Local-energy lower bounds in the S sector of charges −3, −2, +4 with masses 1, 3, 1

Particles 1, 2 and 3 have charges −3, −2, +4 and masses 1, 3, 1, and move in continuous space. With ħ = 1,
H = p₁²/2 + p₂²/6 + p₃²/2 − 12/r₁ − 8/r₂ + 6/r₁₂,
where r₁ and r₂ are measured from particle 3 and p₃ = −p₁ − p₂.
The S sector has L = 0 and even parity. Its continuum starts at E∞ = −36, the 1s energy of the pair (1, 3), whose reduced mass is 0.5. Bound the bottom E₁ of its spectrum from below without knowing any higher level, with gaps relative to the binding energy B = E∞ − E₁.

Bounds and the final range are rounded outwards (lower ends down, upper ends up). Gaps come from the printed numbers.

Barta's inequality. Take φ = exp(−S), which needn't be normalizable. Writing ψ = φf gives ⟨H⟩ = ∫ |φ|² Σᵢ|∇ᵢf|²/(2mᵢ) + ⟨Hφ/φ⟩, so E₁ is at least the infimum of the local energy Hφ/φ = V + Σᵢ(ΔᵢS − |∇ᵢS|²)/(2mᵢ). The poles of the potential V cancel if S's slope in each distance is exactly that pair's reduced mass times its attraction, here 0.5 × 12, 0.75 × 8 and −0.75 × 6. That gives S₀ = 6r₁ + 6r₂ − 4.5r₁₂ and, with θᵢ the angle at particle i,
Hφ/φ = −73.5 + 27 cos θ₁ + 9 cos θ₂ − 36 cos θ₃.
This is least on a straight line, since a stationary triangle would need all three cosines' coefficients to share a strict sign. With particle 1, 2 or 3 in the middle it is −127.5, −91.5 or −1.5, so E₁ ≥ −127.5. Dropping the repulsion and p₃² gives −168, which is worse. From above, 126 Hylleraas terms give E₁ ≤ −41.684, which sets the scale B ≈ 5.684.

Cubic corrections. Take S = S₀ + P/(ℓ² + r₁² + r₂²) with ℓ = 0.4, where the cubic P leaves those slopes unchanged wherever two particles meet. Hφ/φ is concave in P, so the best P solves a convex problem. Its terms were dropped one at a time, always the one least missed on a sample of triangles. The table admits them in the reverse order, and gives the best bound so far:
term added | E₁ ≥ | gap/B
r₁₂² | −127.5 | 15
r₂(r₁² − r₁₂²) | −93.9 | 9.2
r₁³ | −86.9 | 8.0
r₁₂³ | −85.9 | 7.8
r₁(r₂² − r₁₂²) | −85.2 | 7.7
[r₁r₂(r₁ + r₂ − r₁₂) + r₁₂(r₁² + r₂²)/2] | −82.6 | 7.2
r₂³ | −72.8 | 5.5
r₁² | −69.9 | 5.0
r₂² | −68.6 | 4.7
r₁₂(r₁² − r₂²) | −68.6 | 4.7
With all the terms, ℓ = 0.1 gives −77.2, ℓ = 0.8 gives −78.6 and ℓ = 2 gives −101.8.

Certificates. Clearing denominators turns Hφ/φ − E into a polynomial of degree 11, and its Bernstein coefficients are checked to be nonnegative on boxes of size and shape that cover all triangles, however large. With P's coefficients rounded, which can cost a little,
P = 1.5r₁₂² − 3.2r₂(r₁² − r₁₂²) proves E₁ ≥ −94.2;
P = 2r₁₂² − 1.3r₁³ − 0.3r₁₂³ − 0.55r₁(r₂² − r₁₂²) − 2r₂(r₁² − r₁₂²) proves E₁ ≥ −85.7;
P = 0.52r₁² + 0.81r₂² + 2.1r₁₂² − 4.7r₁³ − 4.8r₂³ − 4.1r₁₂³ − 5.1r₁(r₂² − r₁₂²) − 6.2r₂(r₁² − r₁₂²) + 6.6[r₁r₂(r₁ + r₂ − r₁₂) + r₁₂(r₁² + r₂²)/2] proves E₁ ≥ −69.3. On a few triangles, the local energy of S₀ compares as follows with that for the last P, whose three parts use the unrounded slopes:
r₁, r₂, r₁₂ | Hφ/φ for S₀ | S's three slopes | V | terms linear in S | quadratic term | Hφ/φ
0.1, 0.2, 0.1 | −128 | 5.94, 5.36, −1.26 | −100 | 142 | −93 | −51
0.1, 0.2, 0.2 | −68 | 5.94, 5.74, 0.648 | −130 | 153 | −68 | −45
0.1, 0.5, 0.4 | −128 | 5.76, 1.74, 2.95 | −121 | 124 | −36 | −33
0.1, 0.5, 0.6 | −2 | 6.22, 2.41, 2.53 | −126.00 | 125.44 | −49.59 | −50.15
0.2, 0.1, 0.1 | −92 | 4.76, 6.30, −1.37 | −80 | 115 | −77 | −42
0.3, 0.4, 0.5 | −50 | 3.72, 3.42, 2.98 | −48 | 22 | −37 | −63
0.5, 0.2, 0.4 | −75 | 1.30, 6.01, 2.26 | −49.0 | 46.2 | −35.6 | −38.4
0.6, 0.8, 1 | −50 | 2.94, 2.17, 2.46 | −24.0 | 3.4 | −21.6 | −42.2

What holds the cubic bound down at ℓ = 0.4. The dual optimum (uncertified) is a distribution over the triangles where Hφ/φ is least. Each row merges nearby triangles and shows the heaviest:
weight | r₁, r₂, r₁₂
46% | 0.243, 0.345, 0.479
28% | 0.118, 0.118, ≈ 0 (flat)
11% | infinitely large, as 1.00 : 1.00 : ≈ 0 (flat)
7% | infinitely large, as ≈ 0 : 1.00 : 1.00 (flat)
5% | 0.280, ≈ 0, 0.280 (flat)
2% | ≈ 0, 0.299, 0.299 (flat)
1% | all others

Higher degrees. Take S = S₀ + P/(ℓ² + r₁² + r₂²)ⁿ, with P of degree 2n + 1 and ℓ from a coarse scan:
n | coefficients | ℓ | E₁ ≥ | gap/B | seconds
1 | 10 | 0.4 | −68.6 | 4.7 | 1
2 | 40 | 0.4 | −45.14 | 0.61 | 5
3 | 98 | 0.4 | −42.239 | 0.098 | 40
So −42.239 ≤ E₁ ≤ −41.684. The binding energy lies between 5.684 and 6.239.